Lehmann's bounds on three ¹Ag levels of H₅³⁺ (flat bow tie, R = 3 bohr)

Two electrons move in the continuum around fixed nuclei: the equilateral triangles H(1)–H(2)–H(3) and H(1)–H(4)–H(5), of side R, point in opposite directions from H(1), in one plane, with H(2) on the same side as H(4), where R = 3. In atomic units Ĥ = h₁ + h₂ + 1/r₁₂, with h = −∇²/2 − 1/r_H(1) − 1/r_H(2) − 1/r_H(3) − 1/r_H(4) − 1/r_H(5). Energies omit the nuclear repulsion, 6·1/3 + 2·1/5.196 + 2·1/6 ≈ 2.718. The point group is D2h, with H(1) at (0, 0, 0) and H(2) at (−2.60, 1.50, 0) and the others placed by symmetry. In the sector ¹Ag (totally symmetric), the levels are E₀ ≤ E₁ ≤ …, with each multiplet counted once. Enclose the lowest few together.

Energy bounds are rounded outwards (lower ones and ρ down, upper ones up), and certified gaps are rounded up. Heights above E₀ and their percentages come from the printed bounds.

The states of h below −0.66 are counted by the eigenvalues above 1 of its Birman–Schwinger kernel. Expanding that in 1425 Sturmians, with a bound on the rest, shows that eigenvalue number 21 is at most 0.966, so there are only 20: 5×ag + 4×b₃u + 3×b₂u + 2×b₁g + 3×b₁u + b₂g + b₃g + au. Gaussian orbitals |i⟩ approximate those, and b₂g + ag + b₃u + b₂u more allow for correlation. Bounds on their residuals prove h ≥ Σ eᵢ|i⟩⟨i| − 0.66(1 − P), where P projects on all 24. These are the main ones used below, with their radius about the centre of charge, their mean inverse distance from each kind of centre (which shows where they sit) and their e:

orbital | √⟨r²⟩ | ⟨1/r_H(1)⟩ | ⟨1/r_H(2)⟩ | e
1ag | 1.89 | 0.91 | 0.36 | −1.8671
1b₃u | 2.94 | 0.39 | 0.45 | −1.6291
2ag | 2.97 | 0.63 | 0.43 | −1.4449
1b₂u | 3.04 | 0.38 | 0.43 | −1.4338
1b₁g | 3.3 | 0.34 | 0.47 | −1.3702
3ag | 3.6 | 0.37 | 0.27 | −0.9807

Without repulsion a configuration has its bare energy, the sum of its e. A state with an electron outside P is only known to lie above −1.8671 − 0.66 = −2.5271, a ceiling on every bound from these orbitals. Bazley's projection restores part of the repulsion: by Cauchy–Schwarz, 1/r₁₂ is at least the operator that is (Q r₁₂ Q)⁻¹ on a set Q of configurations and 0 elsewhere, so that replacement lowers every level.

Alone in Q, a configuration is lifted by 1/⟨r₁₂⟩, which is less than its true ⟨1/r₁₂⟩, while the others stay at their bare energies. The lowest few are:

sector | configuration | bare | ⟨r₁₂⟩ | bare + 1/⟨r₁₂⟩ | ⟨1/r₁₂⟩
¹Ag | (1ag)² | −1.8671 − 1.8671 = −3.7342 | 2.400 | −3.32 | 0.566
¹Ag | 1ag 2ag | −1.8671 − 1.4449 = −3.3120 | 3.039 | −2.98 | 0.526
¹Ag | (1b₃u)² | −1.6291 − 1.6291 = −3.2582 | 3.744 | −2.99 | 0.389
¹Ag | (2ag)² | −1.4449 − 1.4449 = −2.8898 | 3.751 | −2.62 | 0.391
¹Ag | (1b₂u)² | −1.4338 − 1.4338 = −2.8676 | 3.945 | −2.61 | 0.352
¹Ag | 1ag 3ag | −1.8671 − 0.9807 = −2.8478 | 3.782 | −2.58 | 0.340
¹Ag | (1b₁g)² | −1.3702 − 1.3702 = −2.7404 | 4.181 | −2.50 | 0.363

That projection supplies a ρ ≤ Eₙ. Take the lowest n Ritz functions ψ of K correlated Gaussians, with upper bounds λ and residuals r = (Ĥ − λ)ψ. If their matrix of (Ĥ − x)(Ĥ − ρ) has k negative eigenvalues, then at least k levels lie between x and ρ, so Eₙ₋ₖ > x. That is Lehmann's bound. Even with half its kinetic energy, h is certified to stay above −2.7. So with T the electrons' kinetic energy and any s > 0, Ĥ + c ≥ (T + s)/2 for c = 5.4 + s/2. Dividing the product by Ĥ + c gives a weighted bound, in which (ρ + c)μ takes the place of ‖r‖² when x is near λ, for a certified μ ≥ 2⟨r|(T + s)⁻¹|r⟩. For comparison, "one by one" estimates the gap from applying that to single functions from the top down, each taking as its ρ the better of the result for the level above and Bazley's bound on it.

¹Ag has 6·7/2 (ag⊗ag) + 5·6/2 (b₃u⊗b₃u) + 4·5/2 (b₂u⊗b₂u) + 2·3/2 (b₁g⊗b₁g) + 3·4/2 (b₁u⊗b₁u) + 2·3/2 (b₂g⊗b₂g) + 1·2/2 (b₃g⊗b₃g) + 1·2/2 (au⊗au) = 60 configurations. With Q made from the lowest orbitals:

orbitals | size of Q | E₀ ≥ | E₁ ≥ | E₂ ≥ | E₃ ≥
1 | 1 | −3.3176 | −3.3120 | −3.2582 | −2.8898
2 | 2 | −3.3152 | −3.3120 | −2.9701 | −2.8898
3 | 4 | −3.3140 | −2.9933 | −2.8676 | −2.8478
4 | 5 | −3.3121 | −2.9931 | −2.8478 | −2.8413
6 | 7 | −3.3103 | −2.9913 | −2.8478 | −2.8398
9 | 13 | −3.3075 | −2.9891 | −2.8341 | −2.7402
13 | 23 | −3.3059 | −2.9814 | −2.8329 | −2.6428
20 | 43 | −3.3047 | −2.9790 | −2.8229 | −2.6316
22 | 51 | −3.3034 | −2.9770 | −2.8193 | −2.6312
24 | 60 | −3.3023 | −2.9748 | −2.8175 | −2.6310

Take n = 3, ρ = −2.631, s = 1 and c = 5.9. In brackets is each Ritz value's gap to its weighted lower bound, with both rounded outwards:

K | λ₀ | λ₁ | λ₂ | seconds
6 | −3.243 (1.033) | −2.915 (0.705) | −2.724 (0.774) | 0.2
12 | −3.278 (0.166) | −2.932 (0.476) | −2.768 (0.537) | 0.4
24 | −3.288 (0.040) | −2.956 (0.113) | −2.781 (0.222) | 1.1
48 | −3.2916 (0.0079) | −2.961 (0.020) | −2.785 (0.051) | 3.8
96 | −3.2921 (0.0016) | −2.9620 (0.0034) | −2.7866 (0.0088) | 14
192 | −3.29228 (0.00021) | −2.96221 (0.00044) | −2.7868 (0.0015) | 58

At K = 192, the certified gaps compare with the estimates from the matrix's diagonal alone:

level | ‖r‖²/(ρ − λ) | unweighted gap | μ(ρ + c)/(ρ − λ) | weighted gap | one by one
E₀ | 0.0314/0.66128 ≈ 0.047 | 0.049 | 3.99×10⁻⁵·3.269/0.66128 ≈ 0.00020 | 0.00021 | 0.00036
E₁ | 0.0316/0.33121 ≈ 0.095 | 0.11 | 4.37×10⁻⁵·3.269/0.33121 ≈ 0.00043 | 0.00044 | 0.00078
E₂ | 0.0343/0.1558 ≈ 0.22 | 0.22 | 6.83×10⁻⁵·3.269/0.1558 ≈ 0.0014 | 0.0015 | 0.0014

level | leading configurations (uncertified) | best enclosure | height above E₀
E₀ | (1ag)² 79%, 1ag 2ag 13% | [−3.29249, −3.29228] | —
E₁ | (1b₃u)² 63%, 1ag 2ag 13% | [−2.96265, −2.96221] | [0.32963, 0.33028] (±0.098%)
E₂ | 1ag 2ag 60%, (1b₃u)² 21% | [−2.7883, −2.7868] | [0.50398, 0.50569] (±0.17%)